Density-matrix bounds for the fulminate ion (CNO⁻) as the N–O bond stretches, (8e, 7o)

The model geometry is linear, with these bond lengths in Å: C–N 1.19; N–O 1.24. From there N–O is set to r = 1.1, 1.24, 1.5, 1.8, 2.1, 2.5 and 3.1 Å, the pieces moving rigidly. At each point H is the Coulomb Hamiltonian of 8 electrons in the 7 natural orbitals of a ¹A₁ CASSCF/STO-3G solution, with 7 inner orbitals (5 a₁, 1 b₁, 1 b₂) kept full. This finite model is defined by its integrals in double precision, and its lower bounds say nothing about the continuum.

Orbitals at 1.24 Å (C2v labels; main atomic weights):
1 (a₁): σ(C–N); C 2s 56%, N 2p 28%
2 (a₁): σ(C–N); C 2p 56%, C 2s 24%
3 (b₁), 4 (b₂): mixed π; N 2p 44%, C 2p 43%
5 (b₁), 6 (b₂): π*(C–N); C 2p 57%, N 2p 35%
7 (a₁): σ*(C–N); C 2p 40%, N 2s 33%

E(r) is H's lowest singlet eigenvalue, in millihartree (mEh) from −164.701 hartree. The correlation energy will mean its depth below the restricted Hartree–Fock solution of H that is reached from Φ, the closed-shell determinant of these orbitals with most weight in that state. How do the lower bounds hold up along this path, and do MP2 or coupled cluster fall below them?

Energy bounds are rounded outwards (lower ones down, upper ones up), and MP2, CCSD and CCSD(T) energies towards E. The bounds' gaps, and the percentages that follow, come from the printed numbers.

⟨H⟩ is linear in the one- and two-electron density matrices (the moments), so its minimum under conditions that every state obeys is a lower bound, here certified in interval arithmetic. The minimizing moments are called the optimum. With annihilators a, occupations n = a†a and their total N, ⟨B†B⟩ ≥ 0 for any linear combination B of monomials aa (D), a†a† (Q) or a†a (G). For aaa (T1) or a†aa (T2), the three-electron terms cancel in ⟨B†B + BB†⟩ ≥ 0. The moments are spin-invariant, and obey the sum rules ⟨X(N − 8)⟩ = ⟨XS_z⟩ = 0 for X = 1 or a†a.

Full CI gives the trial state Ψ (¹A₁), which is numerically exact, so the gaps below are the lower bounds' own slack.
r | natural occupations | weight of Φ | correlation energy | E ≤
1.1 Å | 1.99 1.98 1.92 1.92 0.09 0.09 0.02 | 0.91 | 139 | −55.017
1.24 Å | 1.99 1.98 1.93 1.93 0.08 0.08 0.02 | 0.91 | 134 | −134.561
1.5 Å | 1.99 1.98 1.93 1.93 0.08 0.08 0.02 | 0.92 | 134 | −146.254
1.8 Å | 1.99 1.98 1.93 1.93 0.08 0.08 0.02 | 0.92 | 137 | −116.130
2.1 Å | 1.99 1.98 1.93 1.93 0.08 0.08 0.02 | 0.92 | 139 | −83.536
2.5 Å | 1.99 1.98 1.93 1.93 0.08 0.08 0.02 | 0.92 | 141 | −56.681
3.1 Å | 1.99 1.98 1.93 1.93 0.08 0.08 0.02 | 0.92 | 141 | −43.943

Lower bounds, with each gap as a share of the correlation energy:
r | DQ | DQG | DQG+T1 | DQG+T1+T2
1.1 Å | −651 (429%) | −65.11 (7.3%) | −60.83 (4.2%) | −56.311 (0.93%)
1.24 Å | −717 (435%) | −144.39 (7.3%) | −140.04 (4.1%) | −135.717 (0.86%)
1.5 Å | −732 (437%) | −156.14 (7.4%) | −151.52 (3.9%) | −147.331 (0.80%)
1.8 Å | −724 (444%) | −125.88 (7.1%) | −121.44 (3.9%) | −117.227 (0.80%)
2.1 Å | −708 (449%) | −93.06 (6.9%) | −88.89 (3.9%) | −84.640 (0.79%)
2.5 Å | −696 (453%) | −66.06 (6.7%) | −62.07 (3.8%) | −57.789 (0.79%)
3.1 Å | −691 (459%) | −53.26 (6.6%) | −49.35 (3.8%) | −45.053 (0.79%)
mean seconds | 0.08 | 0.2 | 0.3 | 1.4

Next is the DQG optimum, uncertified. An eigenvalue is the least value of a condition's mean square over B with coefficients of norm 1 (– if above −10⁻⁵).
r | DQG gap | largest difference from Ψ's occupations | T1 eigenvalue | T2 eigenvalue | gap closed by T1
1.1 Å | 10.093 | 0.014 | −0.0085 | −0.011 | 42%
1.24 Å | 9.829 | 0.014 | −0.0085 | −0.012 | 44%
1.5 Å | 9.886 | 0.014 | −0.0089 | −0.013 | 47%
1.8 Å | 9.75 | 0.014 | −0.0085 | −0.013 | 46%
2.1 Å | 9.524 | 0.013 | −0.0080 | −0.012 | 44%
2.5 Å | 9.379 | 0.013 | −0.0076 | −0.012 | 43%
3.1 Å | 9.317 | 0.013 | −0.0074 | −0.011 | 42%

At 1.1 Å, where the DQG gap is largest in mEh, Ψ has the leading weights |2222000⟩ 0.909, |2211110⟩ 0.026, |2202200⟩ 0.020 (digits are occupations of that point's natural orbitals, in order). The DQG optimum violates T1, for example on orbitals 1, 2 [σ(C–N)] and 7 [σ*(C–N)]. Take B₁ = a₂↓a₂↑a₁↑, B₂ = a₇↓a₇↑a₂↑ and B₃ = a₇↓a₇↑a₁↑ (braces are anticommutators).
rounded mean of | Ψ | DQG
{B₁†, B₁} = n₁↑n₂↑n₂↓ + (1−n₁↑)(1−n₂↑)(1−n₂↓) = 1 − n₁↑ − n₂↑ − n₂↓ + n₁↑n₂↑ + n₁↑n₂↓ + n₂↑n₂↓ | 0.9810 | 0.9844
{B₂†, B₂} = n₂↑n₇↑n₇↓ + (1−n₂↑)(1−n₇↑)(1−n₇↓) | 0.0051 | 0.0039
{B₃†, B₃} = n₁↑n₇↑n₇↓ + (1−n₁↑)(1−n₇↑)(1−n₇↓) | 0.0040 | 0.0027
{B₁†, B₂} = −[n₂↑ + (1−n₂↑)]a†₁↑a†₂↓a₇↓a₇↑ = −a†₁↑a†₂↓a₇↓a₇↑ | −0.0080 | −0.0059
{B₁†, B₃} = [n₁↑ + (1−n₁↑)]a†₂↑a†₂↓a₇↓a₇↑ = a†₂↑a†₂↓a₇↓a₇↑ | −0.0361 | −0.0500
{B₂†, B₃} = [n₇↑n₇↓ − (1−n₇↑)(1−n₇↓)]a†₂↑a₁↑ = −(1 − n₇↑ − n₇↓)a†₂↑a₁↑ | 0.0033 | 0.0031
For B = B₁ − 8B₂ + 14B₃, the last column gives ⟨B†B + BB†⟩ = 0.9844 + 64×0.0039 + 196×0.0027 + 16×0.0059 − 28×0.0500 − 224×0.0031 = −0.2368, against 0.4694 in Ψ. Alone, this 3×3 block gives E ≥ −65.00, closing 1.1% of the gap.

That optimum also violates T2, for example on orbitals 2 [σ(C–N)], 3 [mixed π], 5 [π*(C–N, N–O)] and 7 [σ*(C–N)]. Take B₁ = a†₂↓a₇↑a₃↓ and B₂ = a†₂↓a₅↓a₂↑.
rounded mean of | Ψ | DQG
{B₁†, B₁} = (1−n₂↓)n₃↓n₇↑ + n₂↓(1−n₃↓)(1−n₇↑) = n₂↓ − n₂↓n₃↓ − n₂↓n₇↑ + n₃↓n₇↑ | 0.0380 | 0.0450
{B₂†, B₂} = n₂↑(1−n₂↓)n₅↓ + (1−n₂↑)n₂↓(1−n₅↓) | 0.0052 | 0.0022
{B₁†, B₂} = [(1−n₂↓) + n₂↓]a†₃↓a†₇↑a₅↓a₂↑ = a†₃↓a†₇↑a₅↓a₂↑ | −0.0102 | −0.0125
In the last column the cross term's size exceeds the Cauchy–Schwarz limit √(0.0450×0.0022) = 0.0099. For B = B₁ + 3B₂, ⟨B†B + BB†⟩ = 0.0450 + 9×0.0022 − 6×0.0125 = −0.0102, against 0.0236 in Ψ. Alone, this 2×2 block gives E ≥ −65.08, closing 0.3% of the gap.

At 1.24 Å, Ψ has the leading weights |2222000⟩ 0.914, |2211110⟩ 0.023, |2202200⟩ 0.018. The DQG optimum violates T2, for example on orbitals 3, 4 [mixed π] and 5, 6 [π*(C–N)]. Take B₁ = a†₃↓a₄↓a₄↑ and B₂ = a†₅↓a₆↑a₄↓.
rounded mean of | Ψ | DQG
{B₁†, B₁} = (1−n₃↓)n₄↑n₄↓ + n₃↓(1−n₄↑)(1−n₄↓) = n₃↓ − n₃↓n₄↑ − n₃↓n₄↓ + n₄↑n₄↓ | 0.0417 | 0.0484
{B₂†, B₂} = n₄↓(1−n₅↓)n₆↑ + (1−n₄↓)n₅↓(1−n₆↑) | 0.0128 | 0.0068
{B₁†, B₂} = −[n₄↓ + (1−n₄↓)]a†₄↑a†₅↓a₆↑a₃↓ = −a†₄↑a†₅↓a₆↑a₃↓ | 0.0173 | 0.0193
In the last column the cross term's size exceeds the Cauchy–Schwarz limit √(0.0484×0.0068) = 0.0181. For B = B₁ − 3B₂, ⟨B†B + BB†⟩ = 0.0484 + 9×0.0068 − 6×0.0193 = −0.0062, against 0.0531 in Ψ. Alone, this 2×2 block gains next to nothing.

That optimum also violates T1, for example on orbitals 2 [σ(C–N)], 3 [mixed π] and 5 [π*(C–N)]. Take B₁ = a₅↑a₂↓a₂↑ and B₂ = a₅↑a₃↓a₃↑.
rounded mean of | Ψ | DQG
{B₁†, B₁} = n₂↑n₂↓n₅↑ + (1−n₂↑)(1−n₂↓)(1−n₅↑) = 1 − n₂↑ − n₂↓ − n₅↑ + n₂↑n₂↓ + n₂↑n₅↑ + n₂↓n₅↑ | 0.0372 | 0.0413
{B₂†, B₂} = n₃↑n₃↓n₅↑ + (1−n₃↑)(1−n₃↓)(1−n₅↑) | 0.0043 | 0.0020
{B₁†, B₂} = [n₅↑ + (1−n₅↑)]a†₂↑a†₂↓a₃↓a₃↑ = a†₂↑a†₂↓a₃↓a₃↑ | 0.0070 | 0.0108
In the last column the cross term's size exceeds the Cauchy–Schwarz limit √(0.0413×0.0020) = 0.0091. For B = B₁ − 3B₂, ⟨B†B + BB†⟩ = 0.0413 + 9×0.0020 − 6×0.0108 = −0.0055, against 0.0339 in Ψ. Alone, this 2×2 block gains next to nothing.

At 3.1 Å, Ψ has the leading weights |2222000⟩ 0.917, |2211110⟩ 0.021, |2202200⟩ 0.018. The DQG optimum violates T1, for example on orbitals 1, 2 [σ(C–N)], 3, 4 [π(C–N)] and 5, 6 [π*(C–N)]. Take B₁ = a₄↑a₃↑a₁↑, B₂ = a₆↑a₅↑a₂↑ and B₃ = a₆↑a₅↑a₁↑, with {B₁†, B₂} = 0.
rounded mean of | Ψ | DQG
{B₁†, B₁} = n₁↑n₃↑n₄↑ + (1−n₁↑)(1−n₃↑)(1−n₄↑) = 1 − n₁↑ − n₃↑ − n₄↑ + n₁↑n₃↑ + n₁↑n₄↑ + n₃↑n₄↑ | 0.9288 | 0.9233
{B₂†, B₂} = n₂↑n₅↑n₆↑ + (1−n₂↑)(1−n₅↑)(1−n₆↑) | 0.0089 | 0.0119
{B₃†, B₃} = n₁↑n₅↑n₆↑ + (1−n₁↑)(1−n₅↑)(1−n₆↑) | 0.0064 | 0.0035
{B₁†, B₃} = [n₁↑ + (1−n₁↑)]a†₃↑a†₄↑a₆↑a₅↑ = a†₃↑a†₄↑a₆↑a₅↑ | 0.0522 | 0.0505
{B₂†, B₃} = [n₅↑n₆↑ − (1−n₅↑)(1−n₆↑)]a†₂↑a₁↑ = −(1 − n₅↑ − n₆↑)a†₂↑a₁↑ | 0.0024 | 0.0064
For B = B₁ + 5B₂ − 12B₃, the last column gives ⟨B†B + BB†⟩ = 0.9233 + 25×0.0119 + 144×0.0035 − 24×0.0505 − 120×0.0064 = −0.2552, against 0.5321 in Ψ. Alone, this 3×3 block, the better of two tried, gives E ≥ −53.17, closing 1.0% of the gap.

MP2, CCSD (iterated from the CISD amplitudes) and CCSD(T) are floating-point values for the same H, on the restricted Hartree–Fock solution that Φ relaxes to.
r | HOMO–LUMO gap (hartree) | MP2 | CCSD | CCSD(T)
1.1 Å | 0.68 | −53.81 | −51.1 | −52.8
1.24 Å | 0.72 | −130.2 | −130.6 | −132.73
1.5 Å | 0.77 | −139.4 | −141.8 | −144.77
1.8 Å | 0.78 | −109.9 | −111.6 | −114.60
2.1 Å | 0.78 | −78.3 | −79.2 | −81.93
2.5 Å | 0.78 | −52.3 | −52.5 | −54.99
3.1 Å | 0.78 | −39.9 | −39.8 | −42.21
All the values shown lie above the upper bounds, and so above E.

One point's lower bound and another's upper bound enclose E(3.1 Å) − E(1.5 Å), which the trial energies put at 102.311.
conditions | at least | at most | width over that
DQG | −53.26 − (−146.254) = 92.994 | −43.943 − (−156.14) = 112.197 | 19%
DQG+T1 | −49.35 − (−146.254) = 96.904 | −43.943 − (−151.52) = 107.577 | 10%
DQG+T1+T2 | −45.053 − (−146.254) = 101.201 | −43.943 − (−147.331) = 103.388 | 2.1%
DQG proves that 1.5 Å is the lowest of these points in this orbital space, whereas DQ cannot rule out 1.1 Å, 1.24 Å, 1.8 Å, 2.1 Å, 2.5 Å or 3.1 Å. That order need not hold for the real molecule.